Magnetization steps of spins 1/2 and 3/2 on a square prism with all its sides capped

Sites 1…8 have spin s = 1/2; sites 9, 10, 11, 12 have spin s = 3/2. H = Σ J Sᵢ·Sⱼ over 28 bonds:
J = 2 on 1–5, 2–6, 3–7, 4–8
J = 1 on 1–2, 1–4, 1–9, 1–12, 2–3, 2–9, 2–10, 3–4, 3–10, 3–11, 4–11, 4–12, 5–6, 5–8, 5–9, 5–12, 6–7, 6–9, 6–10, 7–8, 7–10, 7–11, 8–11, 8–12
Bound the lowest energy E(S) of each total spin. With M the total Sᶻ, which M are provably the ground state's in H − hM?

Bounds on E(S) are rounded outwards (lower ones down, upper ones up). Gaps, steps and percentages come from the printed numbers.

The polarized state has E(10) = 8×0.25 + 4×0.5 + 16×0.75 = 16. A magnon Σ uᵢS⁻ᵢ lowers this by ε if εuᵢ = Σⱼ J sⱼ(uᵢ − uⱼ). Here Σⱼ J sⱼ is 5 on {1…8} and 2 on {9,10,11,12}, which leads to ε(ε − 1)²(ε − 2)(ε − 5)⁵(ε − 6)²(ε − 7) = 0. The largest ε is 7. With each spin split into 2s spins 1/2, magnons are bosons whose hard cores and SᶻSᶻ repulsion (J > 0) only raise the energy, so E(10 − k) ≥ 16 − 7k, and ε is the saturation field. A mode with this ε has u = 1 on {1,3,6,8} and −1 on {2,4,5,7}, and 0 elsewhere.

For S = 6, split H − 3M into solvable pieces and their symmetry images, whose minima add up to a lower bound. S(A) sums the spins on the sites A, and a ⊗ b → c gives the sizes of two spins and of their sum. M′ is a piece's own M:
  (1/3) S₁·S(2,4,5) is least at 1/2 ⊗ 3/2 → 1: (1/3)×(−5/4) = −5/12 [8 images]
  (1/6) S(1,2,9)² − (1/2)M′ is least at spin 1/2: (1/6)×(3/4) − (1/2)×(1/2) = −1/8 [8 images]
  (1/3) S(1,5,9)² − M′ is least at spin 1/2: (1/3)×(3/4) − 1×(1/2) = −1/4 [8 images]
Bonds in several pieces get their full J: 3×1/3 = 1 on 1–2; 2×2/3 + 2×1/3 = 2 on 1–5; 2/3 + 1/3 = 1 on 1–9 (and bonds equivalent by symmetry). The pieces' fields total 2×1 + 2×1/2 = 3 on every site. Subtract the squares' s(s+1) terms, 21. The sum is −8×5/12 − 8×1/8 − 8×1/4 − 21 = −82/3, so at M = S, E(S) ≥ −82/3 + 3S.

A moment bound minimizes ⟨H⟩ requiring only ⟨O†O⟩ ≥ 0 for spin polynomials O of a given degree (at degree 3, scalars and vectors on connected sites), and that S² acts as S(S+1) in the moments used. From degree 2 it also uses two facts about a sector's lowest state: ⟨[H, Sᵢ·Sⱼ×Sₖ]⟩ = 0, and ⟨[O, [H, O]]⟩ ≥ 0 for O = Σ c Sᵢ·Sⱼ. At S = 6 the sizes are 9 (<0.1 s), 151 (0.2 s) and 1062 (2 s) moments. Certified bounds on E(S), with the pieces retuned for each S:
S | multiplets | magnons ≥ | pieces ≥ | degree 1 ≥ | degree 2 ≥ | degree 3 ≥ | trial ≤
9 | 11 | 9.000 | 9.000 | −3.743 | 8.944 | 8.999 | 9.000
8 | 58 | 2.000 | 2.000 | −8.864 | 2.588 | 2.688 | 2.690
7 | 198 | −5.000 | −4.000 | −12.983 | −2.783 | −2.611 | −2.597
6 | 497 | −12.000 | −9.334 | −16.100 | −7.118 | −7.057 | −7.040
5 | 979 | −19.000 | −12.334 | −18.214 | −9.813 | −9.510 | −9.455
4 | 1560 | −26.000 | −15.334 | −19.321 | −11.496 | −11.208 | −11.147
3 | 2024 | −33.000 | −18.334 | −19.417 | −12.223 | −11.928 | −11.887
2 | 2098 | −40.000 | −20.000 | −18.501 | −12.087 | −11.965 | −11.939
1 | 1606 | −47.000 | −20.000 | −17.501 | −11.481 | −11.244 | −10.914
0 | 604 | −54.000 | −20.000 | −17.001 | −11.109 | −10.795 | −10.587

Relative to the spectrum's width, about 16 + 11.939 = 27.939, the worst gaps to the trial energies are 155% for magnons (at S = 0), 34% for pieces (at S = 0), 46% for degree 1 (at S = 9), 2.0% for degree 2 (at S = 1) and 1.2% for degree 3 (at S = 1).

M = S is lowest wherever its trial energy − hS is below the lower bound − hS′ of every other spin S′. That proves these steps below saturation:
  M = 2 between h = 0 and −11.928 + 11.939 = 0.011
  M = 3 between h = −11.887 + 11.965 = 0.078 and −11.208 + 11.887 = 0.679
  M = 4 between h = −11.147 + 11.928 = 0.781 and −9.51 + 11.147 = 1.637
  M = 5 between h = −9.455 + 11.208 = 1.753 and −7.057 + 9.455 = 2.398
  M = 6 between h = −7.04 + 9.51 = 2.47 and −2.611 + 7.04 = 4.429
  M = 7 between h = −2.597 + 7.057 = 4.46 and 2.688 + 2.597 = 5.285
  M = 8 between h = 2.69 + 2.611 = 5.301 and 9 − 2.69 = 6.31
  M = 9 between h = 9 − 2.688 = 6.312 and 16 − 9 = 7
The widest of these, at 3/5 of the full M, spans 28% of the saturation field. With the upper and lower bounds swapped, the same test shows that S = 0 and 1 are never lowest at any h ≥ 0.